10 bosons with linear attraction and Coulomb repulsion in 2D

In the 2D continuum (ħ = 1), 10 bosons have H = Σ pᵢ²/2 + Σ (1/(4rᵢⱼ) + rᵢⱼ), with 45 pairs. Bound the lowest energy E at zero total momentum.

Final and intermediate bounds are rounded outwards (lower ones down, upper ones up), with their coefficients rounded in the safe direction. Gaps come from the printed numbers.

1. Hall and Post's identity. At zero total momentum Σ pᵢ² = Σ (pᵢ − pⱼ)²/10, so H is 1/5 of a sum over pairs of h = −∇² + 5/(4r) + 5r.

2. A Coulomb envelope. Positive powers of r are convex in 1/r, so they lie above their tangents, and −∇² − g/r ≥ −g²/(2ℓ + 1)² at angular momentum ℓ.
Touching at r = 0.64, h ≥ −∇² + 6.4 − 0.798/r ≥ 6.4 − 0.798²/1 ≥ 5.763.
So E ≥ 9·5.763 ≥ 51.86.

3. Local energies. If φu > 0 and Q = r(h − ε)(φu)/φ ≥ 0, then h ≥ ε at that angular momentum, by Barta's inequality. The polynomial u is the series solution of Q = 0, cut off and rounded down.
ε = 6.5, φ = exp(−1.4r): Q = −ru″ − (1 − 2.8r)u′ + (2.65 − 8.46r + 5r²)u.
Then u = 1 + 2.6r gives Q ≥ 0.05 + 5.71r − 17.0r² + 13r³ ≥ 0, as 17.0² ≤ 4·5.71·13.
ε = 7.1, φ = exp(−2.3r): Q = −ru″ − (1 − 4.6r)u′ + (3.55 − 12.39r + 5r²)u.
Then u = 1 + 3.55r + 4.13r² gives Q ≥ 0.0225r + 13.67r² − 33.43r³ + 20.65r⁴ ≥ 0, as 33.43² ≤ 4·13.67·20.65.
ε = 7.32, φ = exp(−3r): Q = −ru″ − (1 − 6r)u′ + (4.25 − 16.32r + 5r²)u.
Then u = 1 + 4.25r + 6.81r² + 5.14r³ gives Q ≥ 0.0025r + 0.0425r² + 24.47r³ − 49.84r⁴ + 25.7r⁵ ≥ 0, as 49.84² ≤ 4·24.47·25.7.
ε = 7.42, φ = exp(−3.4r): Q = −ru″ − (1 − 6.8r)u′ + (4.65 − 18.98r + 5r²)u.
Then u = 1 + 4.65r + 8.56r² + 8.10r³ + 3.98r⁴ gives Q ≥ 0.0225r + 0.063r² + 0.0062r³ + 15.82r⁴ − 35.05r⁵ + 19.9r⁶ ≥ 0, as 35.05² ≤ 4·15.82·19.9.
The first polynomial gives E ≥ 9·6.5 = 58.5, and the last E ≥ 9·7.42 = 66.78.

4. A trial state. With all 10 in exp(−r²/2), the relative motion has the oscillator energy 9, half of it kinetic, and Σ⟨1/rᵢⱼ⟩ = 45·√(π/2) ≤ 56.400 and Σ⟨rᵢⱼ⟩ = 45·√(π/2) ≤ 56.400.

5. The upper bound. Stretching that state by t gives ⟨H⟩ ≤ 9/(2t²) + 14.1/t + 56.4t. At t = 0.7, E ≤ 68.81.

Result: 66.78 ≤ E ≤ 68.81. Relative to the trial state's kinetic energy, (9/2)/0.7² ≈ 9.18, the gaps are 185% (Coulomb envelope), 112% (first polynomial) and 22.1% (last polynomial). The pair's numerical solution, which guided each ε, would give 68.03 (uncertified).

Second case. 10 bosons have H = Σ pᵢ²/2 + Σ (1/(2rᵢⱼ) + rᵢⱼ), with 45 pairs.

1. Hall and Post's identity. At zero total momentum Σ pᵢ² = Σ (pᵢ − pⱼ)²/10, so H is 1/5 of a sum over pairs of h = −∇² + 5/(2r) + 5r.

2. A Coulomb envelope.
Touching at r = 0.79, h ≥ −∇² + 7.9 − 0.6205/r ≥ 7.9 − 0.6205²/1 ≥ 7.514.
So E ≥ 9·7.514 ≥ 67.62.

3. Local energies.
ε = 8.1, φ = exp(−1.1r): Q = −ru″ − (1 − 2.2r)u′ + (3.6 − 9.31r + 5r²)u.
Then u = 1 + 3.6r gives Q ≥ 11.5r − 28.6r² + 18r³ ≥ 0, as 28.6² ≤ 4·11.5·18.
ε = 8.6, φ = exp(−2r): Q = −ru″ − (1 − 4r)u′ + (4.5 − 12.6r + 5r²)u.
Then u = 1 + 4.5r + 6.4r² gives Q ≥ 0.05r + 28.3r² − 58.2r³ + 32r⁴ ≥ 0, as 58.2² ≤ 4·28.3·32.
ε = 8.9, φ = exp(−2.5r): Q = −ru″ − (1 − 5r)u′ + (5 − 15.15r + 5r²)u.
Then u = 1 + 5r + 8.7r² + 6.6r³ gives Q ≥ 0.05r + 0.35r² + 25.1r³ − 56.5r⁴ + 33r⁵ ≥ 0, as 56.5² ≤ 4·25.1·33.
ε = 9.14, φ = exp(−3.2r): Q = −ru″ − (1 − 6.4r)u′ + (5.7 − 19.38r + 5r²)u.
Then u = 1 + 5.7r + 12.3r² + 13.5r³ + 7.89r⁴ gives Q ≥ 0.39r + 0.584r² + 0.036r³ + 46.82r⁴ − 85.41r⁵ + 39.45r⁶ ≥ 0, as 85.41² ≤ 4·46.82·39.45.
The first polynomial gives E ≥ 9·8.1 = 72.9, and the last E ≥ 9·9.14 = 82.26.

4. A trial state. As in the last case.

5. The upper bound. Stretching that state by t gives ⟨H⟩ ≤ 9/(2t²) + 28.2/t + 56.4t. At t = 0.83, E ≤ 87.33.

Result: 82.26 ≤ E ≤ 87.33. Relative to the trial state's kinetic energy, (9/2)/0.83² ≈ 6.53, the gaps are 302% (Coulomb envelope), 221% (first polynomial) and 77.6% (last polynomial). The pair's numerical solution would give 84.29 (uncertified).